Three proposed lower bounds for masses 9, 1 and 4 and charges −1, −1 and 3/2

In the 3D continuum (ħ = 1), three particles with masses 9, 1 and 4 and charges −1, −1 and 3/2 have
H = p₁²/18 + p₂²/2 + p₃²/8 + 1/r₁₂ − 3/(2r₁₃) − 3/(2r₂₃).
E is the bottom of the spectrum at zero total momentum.
Test these claims.
(a) With reduced masses the bare state is exp(−54r₁₃/13 − 1.2r₂₃), where ⟨r₁₂⟩ ≤ 1.315. Bazley's projection gives E ≥ −261/65 + min(1/1.315, 0.675).
(b) Particle 1 has at least −81/26, and screens particle 2's attraction from 3/2 to 1/2, so E ≥ −81/26 − 0.8·(1/2)²/2.
(c) With reduced masses 36/13 and 0.8, the cross term p₁·p₂ vanishes for s orbitals and the repulsion is positive, so E ≥ −81/26 − 0.9.

Final and intermediate bounds are rounded outwards (lower ones down, upper ones up) unless marked otherwise, with the masses around a fixed centre rounded up. The gap comes from the printed bounds.

1. A trial state. Any state's mean energy bounds E from above. Put r₁₂ = x + y, r₁₃ = x + z, r₂₃ = y + z, with volume r₁₂r₁₃r₂₃ dx dy dz. For the weight exp(−αx − βy − γz), let Π = αβγ. In units of 1/Π³, the overlap (the integral of 1) is 2(α + β + γ)(αβ + αγ + βγ) − 4Π, and the integral of 1/r₁₂ is 2α²β² + (α + β + γ)Π. By parts, ψ = e^(−F) has ⟨p²⟩ = ⟨∇²F⟩/2. Take ψ = exp(−9r₁₃/2 − r₂₃/2).
ψ² has (α, β, γ) = (9, 1, 10), Π = 90 and overlap 2·20·109 − 4·90 = 4000. 1/r₁₂ gives 2·9² + 1800 = 1962, 1/r₁₃ gives 2·90² + 1800 = 18000 and 1/r₂₃ gives 2·10² + 1800 = 2000.
Then p₁² gives (9/2)·18000 = 81000, p₂² gives (1/2)·2000 = 1000 and p₃² gives (9/2)·18000 + (1/2)·2000 = 82000. The kinetic energy is (1/18)·81000 + (1/2)·1000 + (1/8)·82000 = 15250 and the net attraction is −1962 + (3/2)·18000 + (3/2)·2000 = 28038.
Multiplying the exponents by λ gives ⟨H⟩ ≤ 3.8125λ² − 7.0095λ. At λ ≈ 0.9193, E ≤ −7.0095²/(4·3.8125) ≤ −3.221.

2. A bound that holds. Since p₃² = (p₁ + p₂)² = 0.67p₁² − 67p₂²/33 + (100/33)(0.33p₁ + p₂)², the kinetic energy is at least that of masses 3.59 and 2.04 around a fixed centre. Without 1/r₁₂ the ground state is exp(−5.385r₁₃ − 3.06r₂₃), at −4.03875 − 2.295 = −6.33375, and the next level is 1.72125 higher. The bare ground state has ⟨r₁₂⟩ = 3/10.77 + 3/6.12 − (3·5.385² + 7·5.385·3.06 + 3·3.06²)/(2·8.445³) ≤ 0.5775, so by Cauchy–Schwarz 1/r₁₂ is at least 1/0.5775 times its projector. That lifts this one state and leaves the next level where it is.
E ≥ −6.33375 + min(1/0.5775, 1.72125) ≥ −4.613.

3. The claims.
(a) comes to about −3.340, which the bounds here don't decide. The argument fails. That state isn't an eigenfunction without repulsion. The term (1/4)p₁·p₂ takes both signs, and a correlated state can make it negative.
(b) comes to −3.216 (rounded down), and is false: the trial state lies at least 0.005 below it. By Newton's theorem 1/r₂₃ is the most that a spherical cloud can repel, so this is an upper bound.
(c) comes to about −4.015, which the bounds here don't decide. The argument fails. The term (1/4)p₁·p₂ takes both signs, and a correlated state can make it negative.

Result: −4.613 ≤ E ≤ −3.221. The gap is 43.2% of the trial state's total binding, 3.221.